Boundary terms in a cluster bound for the attractive Hubbard model on the kagome lattice at n = 14/9

Spin-½ electrons move on an infinite two-dimensional lattice with sites A, B and C in each cell. Each cell's bonds, with the far end's cell offset in brackets, are A–B, A–C, B–C, B–A(1,0), C–A(0,1), B–C(1,−1). Each site has four bonds.

  H = −Σ_bonds t T_ij + Σ_sites U d_i,

with T_ij = Σ_σ (c†_iσ c_jσ + h.c.), n_i = n_i↑ + n_i↓ and d_i = n_i↑ n_i↓. Here t = 1 and U = −1. There are n = 14/9 electrons per site, or 14/3 per cell, and e is the ground-state energy per site.

Take the cluster A00 B00 C00 A01, with sites numbered 1 to 4 in that order. Sites are named by position, so B10 is site B of cell (1,0). Which equalities between the means of equivalent operators raise its lower bound on e most, starting from equal weights?

Bounds are rounded outwards (lower ones down, upper ones up). Gaps and percentages come from the printed numbers.

Averaging a ground state over the lattice's symmetries keeps its energy and gives equivalent terms equal means. All sites are equivalent. So if a cluster operator h has the same total coefficient, for each type of term, as one cell of H − μ Σ n_i, then 3e − (14/3)μ = ⟨h⟩, which is at least the lowest level λ of h over all sectors of particle number and Sᶻ. Each bound has its own best μ, and a cluster's means refer to a mixture of the lowest states of h with the right density. The cluster has the bonds 12 13 23 34. Equal weights give
  h = −1.5(T_12 + T_13 + T_23 + T_34) − 0.75(d_1 + d_2 + d_3 + d_4) − μ[0.75(n_1 + n_2 + n_3 + n_4)],
and e ≥ −1.9673 at μ ≈ 2.18. The largest sector has 36 states. Some of the means that should agree are (uncertified)
  d_1 0.860, d_2 0.860, d_3 0.276, d_4 0.634;
  T_12 −0.296, T_13 0.790, T_23 0.790, T_34 1.335;
  n_1 1.848, n_2 1.848, n_3 0.957, n_4 1.569.

Upper bounds come from trial states. Uncorrelated sites, filled at random so as to minimize just the on-site terms, have energy −7/9. A BCS state (on-site pair amplitudes up to 0.21) gives e ≤ −1.5277. Separate strips holding 8/9 of the bonds, in matrix-product states of bond dimension 120, give e ≤ −1.5171. A gap is the distance from a lower bound to −1.5277, relative to the energy −7/9 + 1.5277 ≈ 0.7499 gained over the uncorrelated sites.

If operators F and G are equivalent in the lattice, a multiple of F − G may be added to h, and the best one forces ⟨F⟩ = ⟨G⟩. We write X_ij = Σ_σ (c†_iσ c_jσ + h.c.) n_i,−σ and Y_ij = Σ_σ (c†_iσ c_jσ + h.c.)(n_i,−σ − n_j,−σ)². For the five types of operator whose means disagree most, among simple ones on up to three orbitals, imposing just the most violated relation gives
  n_1 n_2 − n_3 n_4, with mean 2.115: e ≥ −1.8472;
  n_1 T_23 − n_3 T_12, with mean 1.947: e ≥ −1.9040;
  T_34 − T_12, with mean 1.631: e ≥ −1.7953;
  X_43 − X_12, with mean 1.257: e ≥ −1.7735;
  n_2 d_1 − n_4 d_3, with mean 1.221: e ≥ −1.8417.
Each step below makes such trials and keeps the best, reoptimizing all coefficients. An arrow is a translation, and ~ another symmetry.
step | F | G | their sites | ⟨F⟩, ⟨G⟩ before | both after | lower bound | its rise as a share of the starting gap
1 | X_43 | X_12 | A01 C00 ~ A00 B00 | 0.988, −0.269 | 0.496 | −1.7735 | 44%
2 | n_1 T_34 | n_4 T_13 | A00 C00 A01 ~ A01 A00 C00 | 1.319, −0.644 | 1.059 | −1.7650 | 1.9%
3 | n_4 | n_3 | A01 ~ C00 | 1.791, 1.364 | 1.635 | −1.7280 | 8.4%
4 | Y_34 | Y_23 | C00 A01 ~ B00 C00 | 0.589, 0.138 | 0.276 | −1.6968 | 7.1%
5 | X_34 | X_23 | C00 A01 ~ B00 C00 | 0.557, 0.017 | 0.308 | −1.6427 | 12%
6 | n_3 T_12 | n_2 T_13 | C00 A00 B00 ~ B00 A00 C00 | 0.915, 0.095 | 0.539 | −1.6277 | 3.4%
7 | T_23 | T_13 | B00 C00 ~ A00 C00 | 0.621, 0.347 | 0.457 | −1.6119 | 3.6%
8 | n_3 d_4 | n_2 d_1 | C00 A01 ~ B00 A00 | 1.240, 0.878 | 1.170 | −1.5958 | 3.7%
9 | T_34 | T_13 | C00 A01 ~ A00 C00 | 0.523, 0.434 | 0.453 | −1.5869 | 2.0%

At step 3 the largest mismatch, 0.504 between n_2 T_13 and n_3 T_12, would have gained 0.0031, against 0.0370 for the one kept. Steps 1, 2, 4, 5, 6 and 8 bring in operators that h did not contain. Rounded to three decimals, the final certificate, at μ = 1.321, adds to h
  0.565(X_43 − X_12) − 0.027(n_1 T_34 − n_4 T_13) + 0.96(n_4 − n_3) + 0.255(Y_34 − Y_23) + 0.505(X_34 − X_23) + 0.001(n_3 T_12 − n_2 T_13) + 0.067(T_23 − T_13) + 0.273(n_3 d_4 − n_2 d_1) + 0.5(T_34 − T_13).
With 0, 1, 2, … electrons the lowest levels are about 0.00, −4.82, −10.43, −10.924, −10.926, −10.924, −10.926, −10.85, −10.926. The proved minimum gives e ≥ [−10.9263 + 1.321 × 14/3]/3 ≥ −1.5873. A separate certificate, not shown, has less rounded coefficients, and its own minimum over all particle numbers gives −1.5869.

Optimizing the weights of H's terms imposes 9 relations and gives −1.5888. Whole families, with S_i the spin at i, P_ij = c†_i↑ c†_i↓ c_j↓ c_j↑ + h.c., S_ij = ½ c†_i σ c_j + h.c. (σ being the Pauli matrices) and R_kij = c†_k↑ c†_k↓ (c_i↓ c_j↑ + c_j↓ c_i↑) + h.c., add to that:
family | more relations | lower bound | share of that gap closed
+ X_ij | 9 | −1.5712 | 29%
+ S_i·S_j | 3 | −1.5789 | 16%
+ n_k S_i·S_j | 4 | −1.5818 | 11%
+ d_k S_i·S_j | 4 | −1.5838 | 8.2%
+ Y_ij | 3 | −1.5860 | 4.6%
+ S_k·S_ij | 4 | −1.5862 | 4.3%
+ n_i d_j | 9 | −1.5872 | 2.6%
+ d_i d_j | 3 | −1.5873 | 2.5%
+ R_kij | 4 | −1.5873 | 2.5%
+ n_i n_j | 3 | −1.5879 | 1.5%
+ d_k T_ij | 4 | −1.5886 | 0.3%
+ n_k T_ij | 4 | −1.5886 | 0.3%
+ the families on up to two orbitals together | 33 | −1.5675 | 35%
+ the families on up to three orbitals together | 57 | −1.5675 | 35%
The first eight families' largest mismatches at the optimized weights are X_34 0.279 against X_12 0.155; S_3·S_4 −0.017 against S_1·S_2 −0.053; n_1 S_3·S_4 −0.033 against n_4 S_1·S_3 −0.092; d_1 S_3·S_4 −0.016 against d_4 S_1·S_3 −0.046; Y_12 0.568 against Y_34 0.326; S_1·S_34 0.035 against S_4·S_13 0.021; n_1 d_2 1.043 against n_3 d_4 0.987; d_1 d_2 0.485 against d_3 d_4 0.432.
The family P_ij, with three relations, gains next to nothing alone and has no row. The last row took 0.2 s from a warm start, and the nine chosen relations reach 95% of its gain over their starting point.

The gap 0.0398 of the best bound splits among the terms of H by the difference of their uncertified means:
term | coefficient per site | mean in the bound | in the best trial state | part of the gap
d_i | −1 | 0.6853 | 0.6486 | 0.037
T_ij | −2 | 0.4411 | 0.4396 | 0.003

Result: −1.5675 ≤ e ≤ −1.5277, a gap of 5.3%. The lower bound comes from adding the families on up to two orbitals together, by a separate certificate that is not shown.